Choosing N-representability conditions beyond P, Q and G: the valence electrons of FeH₃⁻ with its Fe–H4 bond stretched to 3.05 Å

FeH₃⁻, trigonal planar at the metal, with its Fe–H4 bond stretched from 1.60 to 3.05 Å. It lies in the yz plane. Bond lengths in Å: Fe–H2, Fe–H3 1.60. We keep 12 electrons in 9 localized ROHF/def2-SVP orbitals of the triplet, and freeze the other 18. Filled in the mean field: 1 = dxz(Fe), 2 = dxy(Fe), 3 = σ(Fe–H2), 4 = σ(Fe–H3), 5 = s(H4). Half filled: 6 = dyz(Fe), 7 = d(Fe). Empty: 8 = dz²(Fe), 9 = σ*(H2–Fe–H3).

H = Σ h_pq E_pq + ½ Σ (pq|rs)(E_pq E_rs − δ_qr E_ps), where E_pq = a_p†a_q + b_p†b_q, and a and b annihilate up and down electrons. Our bounds are for this finite model, defined by these rounded integrals, with h_pq = h_qp, (pq|rs) = (qp|rs) = (rs|pq) and all others zero. Repulsion integrals under 12 were replaced by their mean field. All energies are in millihartree.
h11 = −6320, h22 = −6325, h33 = −3611, h44 = −3611, h55 = −2276, h66 = −6163, h77 = −6242, h88 = −6207, h99 = −3038, h34 = −34, h35 = −12, h36 = −572, h37 = 226, h38 = 205, h39 = 115, h45 = −12, h46 = 572, h47 = 226, h48 = 205, h49 = 115, h57 = −5, h58 = −305, h59 = 234, h78 = 51, h79 = −440, h89 = −328
(11|11) = 907, (11|22) = 833, (11|33) = 346, (11|44) = 346, (11|55) = 196, (11|66) = 815, (11|77) = 837, (11|88) = 821, (11|99) = 335, (22|22) = 900, (22|33) = 355, (22|44) = 355, (22|55) = 192, (22|66) = 813, (22|77) = 847, (22|88) = 803, (22|99) = 336, (33|33) = 537, (33|44) = 211, (33|55) = 145, (33|66) = 354, (33|77) = 346, (33|88) = 352, (33|99) = 290, (44|44) = 537, (44|55) = 145, (44|66) = 354, (44|77) = 346, (44|88) = 352, (44|99) = 290, (55|55) = 443, (55|66) = 195, (55|77) = 192, (55|88) = 202, (55|99) = 222, (66|66) = 862, (66|77) = 794, (66|88) = 819, (66|99) = 333, (77|77) = 880, (77|88) = 789, (77|99) = 334, (88|88) = 854, (88|99) = 333, (99|99) = 279
(12|12) = 35, (16|16) = 33, (17|17) = 29, (18|18) = 29, (26|26) = 34, (27|27) = 21, (28|28) = 37, (36|36) = 22, (39|39) = 46, (46|46) = 22, (49|49) = 46, (59|59) = 40, (67|67) = 36, (68|68) = 19, (78|78) = 37, (79|79) = 16
(11|36) = 89, (11|37) = −35, (11|38) = −31, (11|39) = −25, (11|46) = −89, (11|47) = −35, (11|48) = −31, (11|49) = −25, (11|58) = 46, (11|59) = −37, (11|78) = −29, (11|79) = 74, (11|89) = 47, (22|36) = 87, (22|37) = −39, (22|38) = −37, (22|39) = −25, (22|46) = −87, (22|47) = −39, (22|48) = −37, (22|49) = −25, (22|58) = 45, (22|59) = −36, (22|79) = 79, (22|89) = 53, (33|36) = −13, (33|39) = 91, (33|46) = −26, (33|49) = −16, (33|58) = 15, (33|59) = −24, (33|79) = 16, (33|89) = 21, (44|36) = 26, (44|39) = −16, (44|46) = 13, (44|49) = 91, (44|58) = 15, (44|59) = −24, (44|79) = 16, (44|89) = 21, (55|39) = −14, (55|49) = −14, (55|58) = −27, (55|59) = 79, (55|89) = −20, (66|36) = 94, (66|37) = −38, (66|38) = −35, (66|39) = −21, (66|46) = −94, (66|47) = −38, (66|48) = −35, (66|49) = −21, (66|58) = 46, (66|59) = −35, (66|79) = 74, (66|89) = 53, (77|36) = 85, (77|37) = −38, (77|38) = −34, (77|39) = −26, (77|46) = −85, (77|47) = −38, (77|48) = −34, (77|49) = −26, (77|58) = 44, (77|59) = −35, (77|79) = 81, (77|89) = 49, (88|36) = 89, (88|37) = −37, (88|38) = −34, (88|39) = −22, (88|46) = −89, (88|47) = −37, (88|48) = −34, (88|49) = −22, (88|58) = 48, (88|59) = −33, (88|79) = 72, (88|89) = 53, (99|39) = 13, (99|49) = 13, (99|79) = 13
(12|67) = −17, (16|28) = −17, (17|26) = 12, (18|26) = 12, (36|39) = −15, (36|46) = −12, (46|49) = 15, (58|59) = −16

How cheaply can we bound the energy E of the lowest triplet to within 3? The variational 2-RDM (two-electron reduced density matrix) lower bound, or bootstrap, is a semidefinite program. Its unknowns are the one- and two-body moments (expectation values), and it minimizes ⟨H⟩ under conditions that the true state meets. The moments that it finds, the minimizer, need not be those of any state. They can be taken real, and averaged over spin rotations and the changes of orbitals' signs that leave H unchanged. For an open shell, averaging over rotations makes the program smaller but the bound weaker. We start with the sum rules ⟨N⟩ = 12, ⟨E_pq N⟩ = 12⟨E_pq⟩ and ⟨S²⟩ = 2, and with ⟨O†O⟩ ≥ 0 for every O that removes two electrons (the P condition), adds two (Q) or moves one (G). At each step we try further conditions, going on to larger ones, up to a limit, if none gains much. We shortlist them by their results, and from that list keep the cheapest that meets the target, or else the cheapest that gains at least three quarters as much as the best.

For orbital 1, say, n1 = E11, m1 = 2 − n1, q1 = n1 − 1, S1 is its spin, and z1, s1 and d1 project on zero, single and double occupation. A configuration lists the number of electrons in each orbital. The upper bound comes from a trial state, here the lowest triplet eigenvector, at −30203.71. Its main configurations, with their weights rounded down, are 122220120 63.8%, 122220210 9.8%, 102222210 6.2%, 012221220 4.9%, 212221110 3.9%, 122222100 3.2%. Numbers are computed in floating point unless they are called proved. Proved bounds are rounded outwards. Unproved energies and gains can be off by 1 in their last digit, as we round them so that they add up. Working uses the printed numbers, an expectation value given without working uses the unrounded moments, and a 0 may be a small number rounded.

Step 1. P, Q and G give −30266.42, which leaves a gap of 62.71. We show a few of the moments, rounded, in units of 10⁻³. We mostly pick ones that differ a lot from the trial state's, or that a test below depends on.
moment | meaning | trial state | minimizer
d9 | σ*(H2–Fe–H3) doubly occupied | 6 | 43
m8 | holes in dz²(Fe) | 291 | 807
q6 | excess electrons in dyz(Fe) | −622 | 47
s6 | dyz(Fe) singly occupied | 128 | 762
S8·S9 | spin correlation of dz²(Fe) and σ*(H2–Fe–H3) | −2 | −41
E97 | an electron from d(Fe) to σ*(H2–Fe–H3) | −27 | −64
E81E62 | electrons from dxz(Fe) to dz²(Fe) and from dxy(Fe) to dyz(Fe) | 26 | −332
Against the trial state, the minimizer changes the terms of H that move no electrons by +21.6. Among the others, it saves most on moving two electrons from dxz(Fe) and dxy(Fe) to dyz(Fe) and dz²(Fe) (−16.0), then an electron from d(Fe) to σ*(H2–Fe–H3) (−10.1), then two electrons from dxy(Fe) and d(Fe) to dxz(Fe) and dyz(Fe) (−9.0).

Erdahl's T2 condition is ⟨O†O + OO†⟩ ≥ 0 for any sum O of products of a creator followed by two annihilators. The three-body terms cancel. The negative eigenvalues of the whole T2 matrix, over spin orbitals, add up to −5464 in those units, with most weight on products of the orbitals 7†68 (3%), 9†89 (3%), 8†27 (2%) and 2†68 (2%).

To find the numbered tests, we scan thousands of simple inequalities at the minimizer, and pick a few that it breaks, favouring short ones with a large estimated gain.

(1) The spin of σ*(H2–Fe–H3) can't pair fully with d(Fe) and dz²(Fe) at once. They have spin j ≤ 1, and its product with a spin ½ is at least −(j + 1)/2. So S9·(S7 + S8) ≥ −s9.
⟨s9 + S7·S9 + S8·S9⟩ = 22 + (−33) + (−41) = −52, which is impossible. The trial state gives 4.3.

(2) An odd number of electrons in dz²(Fe) leaves a net spin. With Y = m8 − 1 and T = S8 + 2 S9, Y + 2Tz is odd, so its square is at least 1, and averaging over rotations gives 3Y² + 4T² ≥ 3.
⟨Y²⟩ = ⟨1 − m8 + 2 z8⟩ = 1000 − 807 + 2(93) = 379
⟨T²⟩ = ⟨¾ s8 + 3 s9 + 4 S8·S9⟩ = ¾(620) + 3(22) + 4(−41) = 367
⟨3Y² + 4T² − 3⟩ = 3(379) + 4(367) − 3000 = −395, which is impossible. The trial state gives 61.

Three sets in braces give the orbitals for each of O's three factors. Doublet or quartet limits O to that spin. We can ask that a few orbitals have a positive reduced density matrix, with only the electron numbers and spins that the other orbitals can complete. Its higher moments are new unknowns, shared with any other condition on those orbitals. The Brillouin conditions are ⟨[H, E_pq]⟩ = 0, which holds in any eigenstate. The stability condition is ⟨[O†, [H, O]]⟩ ≥ 0 for every combination O of the E_pq, which keeps N and S and so can't lower the energy.
A condition's cost is its number of Lagrange multipliers: one for an equation or inequality, and r(r + 1)/2 for each spin block with r rows, which makes 10044 for P, Q and G. Its least eigenvalue is that of its matrix at the current minimizer, in the moments' units, with a row for each distinct product of operators. Its gain is the rise in the bound when we add it and solve again. A density matrix has a row for each allowed state. Higher moments are chosen to make the least eigenvalue as large as possible, even where kept conditions share them.
To search for good orbitals for a type of condition, we estimate the gains of many choices, solve with up to three of the most promising, and list the best. Other candidates may just take the orbitals of a numbered test. In all we solve with 11 conditions, and list 9.
condition | cost | least eigenvalue | gain
(1) alone | 1 | – | 1.52
(2) alone | 1 | – | 0.48
density matrix of {8,9} | 15 | −4.7 | 0.56
Brillouin conditions | 36 | – | 0.00
(1) for every choice of orbitals | 252 | – | 3.23
quartet T2 on {5,9}†{1,5,7,8,9}{2,5,7,8,9} | 465 | −36 | 2.89
density matrices of {5,7,8,9} and {6,7,8,9} | 1758 | −2.0 | 8.47
doublet T2 on {1,6,7,8}†{2,6}{1,2,7,8} | 1830 | −87 | 2.55
stability condition | 3321 | – | 0.00
Nothing comes from the Brillouin conditions, since P, Q and G are the same in any orbitals, so that no rotation of the minimizer can lower its energy. We keep the density matrices of {5,7,8,9} and {6,7,8,9}, and the gap falls to 54.24.

Step 2.
moment | meaning | trial state | minimizer
d9 | σ*(H2–Fe–H3) doubly occupied | 6 | 26
q6 | excess electrons in dyz(Fe) | −622 | 1
s6 | dyz(Fe) singly occupied | 128 | 822
m2q7 | holes in dxy(Fe) times excess electrons in d(Fe) | 163 | 372
E81E62 | electrons from dxz(Fe) to dz²(Fe) and from dxy(Fe) to dyz(Fe) | 26 | −386

T1 is like T2, but for products of three annihilators. The negative eigenvalues of T1 add up to −669, led by 668 (11%), 688 (9%), 166 (7%) and 168 (5%). Those of T2 add up to −5496, led by 2†68 (3%), 1†68 (2%), 1†16 (2%) and 8†27 (2%).

(3) While σ*(H2–Fe–H3) holds one electron, the other orbitals have spin ½ or 3/2, to make 1 in all. Then S9·S = ½(S² + S9² − (S − S9)²) is 1 or −½. So S9·S ≥ −½ s9.
⟨S9·S⟩ = ⟨¾ s9 + S1·S9 + S2·S9 + S3·S9 + S4·S9 + S5·S9 + S6·S9 + S7·S9 + S8·S9⟩ = ¾(22) + (−30) + (−32) + 1 + 1 + (−1) + (−6) + (−6) + (−5) = −61.5
⟨½ s9 + S9·S⟩ = ½(22) + (−61.5) = −50.5, which is impossible. The trial state gives 2.9.

(4) W = 3 S2·S9 + 2 S1·S9 vanishes unless σ*(H2–Fe–H3) has an unpaired electron. If only orbital 2 has one too, W ≥ −9/4, and if only 1 has, W ≥ −3/2. If both have, W is 5/4 in the quartet and −5/4 ± ½√7 in the doublets. So, rounding down, W ≥ −(21/8) s9.
⟨(21/8) s9 + 3 S2·S9 + 2 S1·S9⟩ = (21/8)(22) + 3(−32) + 2(−30) ≈ −98, which is impossible. The trial state gives 20.6.

(5) X = m2 − q7, or 3 less the electrons in dxy(Fe) and d(Fe), takes integer values, so X² ≥ X.
⟨X⟩ = ⟨m2 − q7⟩ = 640 − 229 = 411
⟨X²⟩ = ⟨1 + m2 + 2 z2 − s7 − 2 m2q7⟩ = 1000 + 640 + 2(9) − 598 − 2(372) = 316
⟨½X(X − 1)⟩ = ½(316) − ½(411) = −47.5, which is impossible. The trial state gives 153. Mixing in 47.5/200.5 ≈ 24% of the trial state would repair it, so alone it can close at most that much of the gap.

T2′ extends T2 by letting each of its two squares add its own single annihilators, on any of the same orbitals, to O. Braces limit O to some orbitals. Three-positivity is ⟨O†O⟩ ≥ 0 for every O with terms of degree one and three, with the three-body moments as new unknowns.
We solve with 23 conditions, and list 12. From a long list like this one we also drop some at random, but never the best of all.
condition | cost | least eigenvalue | gain
(3) alone | 1 | – | 1.02
(5) alone | 1 | – | 0.34
(3) for every choice of orbitals | 9 | – | 3.23
density matrix of {2,7} | 15 | −5.9 | 0.34
density matrix of {1,2,9} | 104 | −1.2 | 0.78
(1) for every choice of orbitals | 252 | – | 1.61
density matrices of {1,2,9}, {1,3,4}, {2,5,9} and {2,7,8} | 416 | −3.4 | 3.45
T2′ on {1,2,6,8}†{2,6,8}{1,2,6,7,8} | 5131 | −187 | 8.53
three-positivity on {1,2,6,8} | 5732 | −82 | 3.09
quartet T2 on {1,2,3,4,5,6,9} | 10878 | −17 | 1.72
T2′ on {1,2,3,6,7,8} | 30201 | −225 | 19.78
all of T1 | 32490 | −72 | 3.75
We keep T2′ on {1,2,3,6,7,8}, and the gap falls to 34.46.

Step 3.
moment | meaning | trial state | minimizer
q6 | excess electrons in dyz(Fe) | −622 | −164
s6 | dyz(Fe) singly occupied | 128 | 677
S1·S5 | spin correlation of dxz(Fe) and s(H4) | 0 | −97
S2·S5 | spin correlation of dxy(Fe) and s(H4) | 0 | −106
E64 | an electron from σ(Fe–H3) to dyz(Fe) | −60 | −54

The negative eigenvalues of T2 add up to −2618, led by 9†19 (4%), 9†29 (4%), 5†25 (4%) and 5†56 (4%).

(6) The spin of s(H4) can't pair fully with dxz(Fe), dxy(Fe), dyz(Fe) and dz²(Fe) at once. They have spin j ≤ 2. So S5·(S1 + S2 + S6 + S8) ≥ −(3/2) s5.
⟨(3/2) s5 + S1·S5 + S2·S5 + S5·S6 + S5·S8⟩ = (3/2)(134) + (−97) + (−106) + (−93) + (−28) = −123, which is impossible. The trial state gives 5.7.

(7) Let T = S5 + S9, the spin of s(H4) and σ*(H2–Fe–H3), and R = S − T. They must couple to spin 1, so T·S = ½(S² + T² − R²) is 0 if T² = 0, and otherwise has these ranges: T² = ¾, −½ to 1; T² = 2, −1 to 2. So 2 T² + 3 T·S ≥ 0.
⟨T²⟩ = ⟨¾ s5 + ¾ s9 + 2 S5·S9⟩ = ¾(134) + ¾(70) + 2(8) = 169
⟨T·R⟩ = ⟨S1·S5 + S2·S5 + S3·S5 + S4·S5 + S5·S6 + S5·S7 + S5·S8 + S1·S9 + S2·S9 + S3·S9 + S4·S9 + S6·S9 + S7·S9 + S8·S9⟩ = −97 + (−106) + (−3) + (−3) + (−93) + (−19) + (−28) + (−74) + (−69) + 3 + 5 + (−23) + (−23) + (−22) = −552
With T·S = T² + T·R, ⟨2 T² + 3 T·S⟩ = ⟨5 T² + 3 T·R⟩ = 5(169) + 3(−552) = −811, which is impossible. The trial state gives 11.3.

We solve with 10 conditions, and list 9.
condition | cost | least eigenvalue | gain
(6) alone | 1 | – | 2.34
(7) alone | 1 | – | 5.20
(7) for every choice of orbitals | 36 | – | 8.43
Brillouin conditions | 36 | – | 0.10
density matrices of {1,2,5}, {1,2,9}, {1,4,9} and {2,5,9} | 416 | −2.3 | 3.09
T2′ on {1,2,5,9} | 2928 | −22 | 0.92
stability condition | 3321 | – | 0.00
T2′ on {1,2,6,8}†{2,6,8}{1,2,6,7,8} | 5131 | 4.0 | 0.00
T2 on {1,2,4,5,7,9}†{1,5,6,9}{2,4,6,7,9} | 28689 | −28 | 2.48
The last addition has cut the gain of T2′ on {1,2,6,8}†{2,6,8}{1,2,6,7,8} from 8.53 to 0.00. We keep (7) for every choice of orbitals, and the gap falls to 26.03.

Step 4.
moment | meaning | trial state | minimizer
q6 | excess electrons in dyz(Fe) | −622 | −255
s6 | dyz(Fe) singly occupied | 128 | 591
S1·S7 | spin correlation of dxz(Fe) and d(Fe) | 178 | −76
E64 | an electron from σ(Fe–H3) to dyz(Fe) | −60 | −67
E62E17 | electrons from dxy(Fe) to dyz(Fe) and from d(Fe) to dxz(Fe) | 49 | −249
Against the trial state, the minimizer changes the terms of H that move no electrons by +36.4. Among the others, it saves most on moving an electron from σ(Fe–H3) to dyz(Fe) (−9.1), then two electrons from dxy(Fe) and d(Fe) to dxz(Fe) and dyz(Fe) (−8.1), then an electron from σ(Fe–H2) to dyz(Fe) (−7.8).

The negative eigenvalues of T1 add up to −142, led by 469 (25%), 369 (22%), 569 (14%) and 459 (6%). Those of T2 add up to −947, led by 2†59 (6%), 1†39 (4%), 5†25 (3%) and 4†46 (3%).

We solve with 9 conditions, and list 8.
condition | cost | least eigenvalue | gain
density matrices of {3,4,6}, {4,6,7}, {4,6,8} and {4,6,9} | 416 | −0.31 | 0.48
density matrix of {3,4,6,9} | 879 | −0.22 | 1.65
stability condition | 3321 | – | 0.00
T2 on {3,4,5,7,8,9}†{3,4,9}{3,6,7,9} | 8745 | −7.6 | 0.67
doublet T2 on {3,4,5,6,7,8,9}†{3,4,9}{4,6,7,9} | 9870 | −8.1 | 0.47
all of T1 | 32490 | −13 | 1.49
doublet T2 on {3,4,5,6,7,8,9}†{3,4,5,6,7}{3,4,6,8,9} | 41328 | −11 | 1.12
T2 on {1,3,4,5,6,7,8,9}†{3,4,6,7}{1,4,5,7,8,9} | 76324 | −11 | 1.67
We keep the density matrix of {3,4,6,9}, and the gap falls to 24.38.

Step 5.
moment | meaning | trial state | minimizer
q6 | excess electrons in dyz(Fe) | −622 | −244
s6 | dyz(Fe) singly occupied | 128 | 611
S1·S7 | spin correlation of dxz(Fe) and d(Fe) | 178 | −77
E64 | an electron from σ(Fe–H3) to dyz(Fe) | −60 | −58
E62E17 | electrons from dxy(Fe) to dyz(Fe) and from d(Fe) to dxz(Fe) | 49 | −252

The negative eigenvalues of T1 add up to −60, led by 569 (25%), 469 (8%), 459 (8%) and 359 (7%). Those of T2 add up to −733, led by 2†59 (8%), 1†39 (4%), 5†25 (4%) and 1†49 (3%).

condition | cost | least eigenvalue | gain
Brillouin conditions | 36 | – | 0.09
quartet T2 on {1,3,4,6,7,9}†{1,3,4,5,6,7,8,9}{2,3,4,5,6,7,8,9} | 23436 | −4.4 | 0.51
all of T1 | 32490 | −7.7 | 0.78
T2 on {3,4,5,6,7,8,9}†{3,6,7,8,9}{4,6,7,8,9} | 34006 | −4.3 | 0.68
We keep all of T1, and the gap falls to 23.60.

In one more step we solve with 6 conditions, but the one that we would keep narrows the gap by only 2%. We stop without it.

These five additions cost 65364, and fall short of the target. Leaving out each addition in turn would lose 1.96, 18.59, 8.03, 0.94 and 0.78. For comparison, P, Q and G would leave 56.70 with all of T1 at a cost of 32490, or 21.46 with all of T2′ at a cost of 332028.

For the member of the multiplet with Sz = S, which S₊ annihilates, instead of the average over rotations, P, Q and G alone would cost 29151 and leave an energy gap of 27.64.

For the conditions that we kept, the Lagrange multipliers write H as a constant plus terms with nonnegative expectation values (a sum-of-squares certificate, too long to print). Rounding them and the trial state, checking in exact arithmetic and rounding the result outwards proves −30227.31 ≤ E ≤ −30203.70.
Evaluating the certificate in the trial state shows where the remaining gap is, rounded so as to add up: 2.73 in Q, 4.09 in G, 1.60 in the density matrices of {5,7,8,9} and {6,7,8,9}, 12.87 in T2′ on {1,2,3,6,7,8}, 0.25 in (7) for every choice of orbitals, 0.77 in the density matrix of {3,4,6,9} and 1.29 in all of T1. The other condition has under 0.01.